Sharing the kinetic energy among the terms of the potential 4r³ + r⁶

In the continuum in three dimensions, H = −∇² + V(r) (ħ = 1, mass ½), with V(r) = 4r³ + r⁶. Bound the lowest level E for ℓ = 0, ℓ = 1 and ℓ = 3 by splitting H into two one-term problems. Errors, in brackets, are relative to the kinetic energy.

Bounds are rounded outwards (lower ones down, upper ones up), and the scaled levels ε are rounded down. Errors come from the printed numbers.

Give each term a share x of T = −∇². The lowest level of a sum is at least the sum of the lowest levels, which by scaling are 4^(2/5) x^(3/5) ε for 4r³ and x^(3/4) ε for r⁶. Each ε is the level for coefficients of unit size. It depends on λ, where the centrifugal term is (λ² − ¼)/r². Validated node counts bound ε from below. The best shares make ⟨T⟩ equal in the pieces' own ground states. Next, λ²/r² can have its own shares y, so that a piece's kinetic part is proportional to x(−d²/dr² − 1/(4r²)) + yλ²/r², and its own λ is λ√(y/x). The best y make the pieces agree on ⟨1/r²⟩ too. Moments are uncertified, as is a piece's slack, which is its energy in the true state minus its lowest level. Errors are measured from the middle of the true level's interval.

For ℓ = 0, λ = 0.5, and the true level has 6.63387 < E < 6.63388, ⟨T⟩ ≈ 4.27 and ⟨1/r²⟩ ≈ 5.20. With ε = 3.45056 and 4.33859, equal shares give 3.9637 + 2.5797, or E ≥ 6.543 (2.1%), and ⟨T⟩ ≈ 4.76 and 3.87. Shares 0.659 and 0.341 give 4.6778 + 1.9360, or E ≥ 6.613 (0.49%), with ⟨T⟩ ≈ 4.26 and 4.26, and ⟨1/r²⟩ ≈ 5.37 and 4.84. With both kinds of share:
term | x | y | own λ | ε | level | ⟨1/r²⟩ | share of slack
4r³ | 0.64 | 0.703 | 0.52403 | 3.51332 | 4.6800 | 5.19 | 43%
r⁶ | 0.36 | 0.297 | 0.45415 | 4.16999 | 1.9380 | 5.20 | 57%
This sums to E ≥ 6.618 (0.37%), so y removes 24% of the error. The radial function exp(−½(r/b)²) has ⟨H⟩ ≈ 1.5/b² + 9.02703b³ + 13.125b⁶. At b = 0.587 that is 4.35326 + 1.82583 + 0.53694, so E ≤ 6.717 (1.9%). The radial function exp(−½(r/b)^2.4) has ⟨H⟩ ≈ 1.995166/b² + 5.86645b³ + 4.87972b⁶. At b = 0.683 that is 4.27698 + 1.86912 + 0.49536, so E ≤ 6.6415 (0.18%).

For ℓ = 1, λ = 1.5, and the true level has 12.22319 < E < 12.22320, ⟨T⟩ ≈ 7.98 and ⟨1/r²⟩ ≈ 1.98. With ε = 6.19185 and 8.46549, equal shares give 7.1126 + 5.0336, or E ≥ 12.146 (0.97%), and ⟨T⟩ ≈ 8.54 and 7.55. Shares 0.595 and 0.405 give 7.8950 + 4.2978, or E ≥ 12.192 (0.39%), with ⟨T⟩ ≈ 7.96 and 7.96, and ⟨1/r²⟩ ≈ 2.04 and 1.89. With both kinds of share:
term | x | y | own λ | ε | level | ⟨1/r²⟩
4r³ | 0.55 | 0.63 | 1.6054 | 6.49441 | 7.8992 | 1.98
r⁶ | 0.45 | 0.37 | 1.3601 | 7.83961 | 4.3073 | 1.98
This sums to E ≥ 12.206 (0.22%), so y removes 45% of the error. The radial function r exp(−½(r/b)^2.4) has ⟨H⟩ ≈ 3.536055/b² + 10.70434b³ + 12.59b⁶. At b = 0.665 that is 7.99605 + 3.14793 + 1.08882, so E ≤ 12.2328 (0.12%).

For ℓ = 3, λ = 3.5, and the true level has 25.38319 < E < 25.38320, ⟨T⟩ ≈ 16.9 and ⟨1/r²⟩ ≈ 1.02. With ε = 12.2734 and 18.9027, equal shares give 14.0984 + 11.2396, or E ≥ 25.338 (0.27%), and ⟨T⟩ ≈ 16.9 and 16.9. Shares 0.503 and 0.497 give 14.1491 + 11.1890, or E ≥ 25.338 (0.27%), with ⟨T⟩ ≈ 16.9 and 16.9, and ⟨1/r²⟩ ≈ 1.05 and 0.996. With both kinds of share:
term | x | y | own λ | ε | level | ⟨1/r²⟩
4r³ | 0.43 | 0.527 | 3.8747 | 13.4809 | 14.1457 | 1.02
r⁶ | 0.57 | 0.473 | 3.1883 | 17.1071 | 11.2223 | 1.02
This sums to E ≥ 25.368 (0.090%), so y removes 66% of the error. The radial function r³ exp(−½(r/b)^2.5) has ⟨H⟩ ≈ 7.49838/b² + 19.19585b³ + 32.2839b⁶. At b = 0.666 that is 16.90515 + 5.67061 + 2.81729, so E ≤ 25.3931 (0.059%).